Casimir inequalities for a spin-(3/2, ½) Heisenberg strip with two sites and one square per cell

Each cell n ∈ ℤ has spins aₙ and bₙ of lengths 3/2 and ½ (ħ = 1), and

H = Σₙ [aₙ·bₙ + bₙ·aₙ₊₂ + aₙ·aₙ₊₁].

Bound the ground-state energy per cell, e, in exact rationals by adding angular momenta.

Bounds and percentage ranges are rounded outwards (lower ends down, upper ends up), but a fraction's decimal after ≈ is rounded to the nearest. The gap and percentages come from the printed bounds.

Averaged over n, let x = ⟨aₙ·bₙ + bₙ·aₙ₊₂⟩/2 and y = ⟨aₙ·aₙ₊₁⟩, so that e = 2x + y. A block here is two groups of spins, with one coupling inside each and one between them. The pairs in a group of total length A add up to [A(A + 1) − Σs(s + 1)]/2, and groups of lengths A ≥ B have a scalar product in [−B(A + 1), AB]. A block's lowest level, averaged over its images under the lattice's symmetries, is a linear inequality on the means, and a linear program combines these.

Single bonds give x ≥ −5/4 and y ≥ −15/4, so e ≥ −5/2 − 15/4 = −25/4 = −6.25.

Blocks of three spins:
- b₁·(a₁ + a₃) ≥ −½×(3 + 1), so x ≥ −1 (the last optimum had −5/4).
- a₂·(a₁ + a₃) ≥ −3/2×(3 + 1), so y ≥ −3 (was −15/4).
Then e = 2x + y ≥ −2 − 3 = −5. An optimal point is x = −1, y = −3.

Blocks of four spins:
- a₂·(a₁ + b₂ + a₃) ≥ −3/2×(7/2 + 1), so x + 2y ≥ −27/4 (was −7).
Then e = (3/2)x + (1/2)(x + 2y) ≥ −3/2 − 27/8 = −39/8 = −4.875. An optimal point is x = −1, y = −23/8.

Blocks of five spins:
- a₃·(b₁ + a₂ + b₃ + a₄) ≥ −3/2×(4 + 1), so x + y ≥ −15/4 (was −31/8).
Then e = x + (x + y) ≥ −1 − 15/4 = −19/4 = −4.75. An optimal point is x = −1, y = −11/4. Such blocks of six gain nothing in x and y alone.

All two-group blocks of up to six among seven consecutive spins (ordered a₁, b₁, a₂, …), with 10 unknowns, stay at −19/4.

From above, take products of blocks in which two groups at full length are coupled to their least total spin. The projection theorem gives the moments, and a bond between blocks has their product. Periods of 1, 2, 3 and 4 cells were searched.
- Single spins, repeated every two cells: point a₁, b₂ up and b₁, a₂ down. Then x = −3/4 and y = −9/4, so e ≤ −15/4 = −3.75.
- Pairs: nothing lower was found.
- Up to five spins, repeated every four cells: couple b₂ + a₃ + b₄ + a₅ (spin 4) with a₄ to total spin 5/2, pointing up, so that, for example, ⟨b₂·a₄⟩ = −15/16, ⟨a₃·a₄⟩ = −45/16, ⟨bᶻ₂⟩ = 25/56, ⟨aᶻ₃⟩ = 75/56 and ⟨aᶻ₄⟩ = −15/14; point b₁, a₂, b₃ down. Then x = (−6×75/112 − 2×15/16)/8 = −165/224 and y = (−2×225/112 − 2×45/16)/4 = −135/56, so e ≤ −435/112 ≈ −3.8839.

Numerically, weighted clusters of 9 spins certify e ≥ −4.686 (0.6 s for the best cluster tried), and a matrix-product state of bond dimension 32 certifies e ≤ −4.489 (1 s). The gap between the rational bounds −19/4 and −435/112 is 0.866, about 19% of |e| ≈ 4.489. By the numerical bounds, the rational lower bound's own error is 7 to 31% of that gap.

The matrix-product state has x = −0.926 and y = −2.638 (uncertified). Its excess over −19/4, which includes its own error, is the sum of each inequality's slack times its multiplier:

inequality | slack | multiplier | product
x ≥ −1 | 0.074 | 1 | 0.074
x + y ≥ −15/4 | 0.186 | 1 | 0.186

These products, from the rounded means, add up to 0.260.

With coupling J on the y bonds, e = 2x + Jy. The inequalities above give:

J | optimal x, y | e ≥
0 to 2 | −1, −11/4 | −2 − (11/4)J
2 to 4 | −3/4, −3 | −3/2 − 3J